Rydberg blockade on a 7×2 array, at detuning Δ = 0

14 atoms sit on a square grid of spacing 1:
  1  2
  3  4
  5  6
  7  8
  9 10
 11 12
 13 14
A radius of 1.2 blockades 19 pairs: 1–2, 1–3, 2–4, 3–4, 3–5, 4–6, 5–6, 5–7, 6–8, 7–8, 7–9, 8–10, 9–10, 9–11, 10–12, 11–12, 11–13, 12–14, 13–14. No such pair may be doubly excited. In units of half the Rabi frequency, H = −Σ σˣᵢ − Δk on the allowed configurations, where k counts excited atoms and Δ = 0. Bound the lowest energy E₀.

Bounds, including those on Hψ/ψ, ⟨k⟩ and the cliques' levels, are rounded outwards (lower ones down, upper ones up). Widths come from the printed bounds.

Keeping the blockade only inside the cliques {1,2}, {3,4}, {5,6}, {7,9}, {8,10}, {11,12}, {13,14} enlarges the space, which can only lower the energy. Each clique is then a superatom whose drive grows as √size, with lowest level −√2 > −1.415, so E₀ ≥ −7×1.415 = −9.905.

Off-diagonal elements are ≤ 0, so E₀ ≥ min Hψ/ψ for any ψ > 0 (Barta). The N(k) configurations with k excitations leave at most F(k) atoms free to be excited. Take ψ = 0.71ᵏ. Then Hψ/ψ (last column) is lowest for an excited set that leaves the most free:
k | N | such a set | its free atoms | F | −k/0.71 − 0.71F ≥
0 | 1 | {} | {1…14} | 14 | −9.94
1 | 14 | {1} | {4…14} | 11 | −9.22
2 | 72 | {1,4} | {5,7…14} | 9 | −9.21
3 | 170 | {1,4,5} | {8…14} | 7 | −9.2
4 | 192 | {1,4,5,8} | {9,11,12,13,14} | 5 | −9.19
5 | 102 | {1,4,5,8,9} | {12,13,14} | 3 | −9.18
6 | 24 | {1,4,5,8,9,12} | {13} | 1 | −9.17
7 | 2 | {1,4,5,8,9,12,13} | {} | 0 | −9.86
So this ψ gives E₀ ≥ −9.94. From above, ψ = 0.65ᵏ weights the rows by N×0.4225ᵏ ≈ 1, 5.92, 12.9, 12.8, 6.12, 1.37, 0.137, 0.00481. The unrounded weights give ⟨k⟩ ≥ 2.542, so E₀ ≤ −(2/0.65)⟨k⟩ ≤ −7.82.

Now let ψ be any function of k. Barta gives E₀ ≥ −9.21 if every ratio r(k) = ψ(k+1)/ψ(k) has F(k)r(k) ≤ 9.21 − k/r(k−1). Rounding each down:
  r(0) = 9.21/14 → 0.657
  r(1) = (9.21 − 1/0.657)/11 → 0.698
  r(2) = (9.21 − 2/0.698)/9 → 0.704
  r(3) = (9.21 − 3/0.704)/7 → 0.706
  r(4) = (9.21 − 4/0.706)/5 → 0.708
  r(5) = (9.21 − 5/0.708)/3 → 0.715
  r(6) = (9.21 − 6/0.715)/1 → 0.818
and finally 9.21 − 7/0.818 ≈ 0.65 ≥ 0. This is a tridiagonal eigenproblem with squared off-diagonals (k+1)F(k) = 14, 22, 27, 28, 25, 18, 7. Rayleigh's upper bound replaces F(k) by its mean (k+1)N(k+1)/N(k), giving 14, 2²×72/14 ≈ 20.6, 3²×170/72 ≈ 21.3, 4²×192/170 ≈ 18.1, 5²×102/192 ≈ 13.3, 6²×24/102 ≈ 8.47, 7²×2/24 ≈ 4.08.

Barta's and Rayleigh's bounds, each optimized separately, with parameters counted after symmetry and widths relative to the 7.9361 that driving provably gains:
  ψ(k), from the two tridiagonal eigenvalues (7 parameters): [−9.2021, −7.8488], 17%
  a factor per excited atom (4 parameters): [−9.8995, −7.8337], 26%
  × a function of k (10 parameters): [−9.2021, −7.8548], 17%
  × a factor per free atom (14 parameters): [−8.1542, −7.9259], 2.9%
  × pair factors at distance 2 in the blockade graph (19 parameters): [−8.0719, −7.9278], 1.8%
  eigenvector (all 577 configurations): [−7.9362, −7.9361]

Elsewhere ψ(k) gives [−3.04, −2.94] at Δ = −4, [−17.92, −16.11] at Δ = 2 and [−140.36, −140.20] at Δ = 20. For large Δ the ends approach −7Δ − 7/Δ and −7Δ − 4.08/Δ.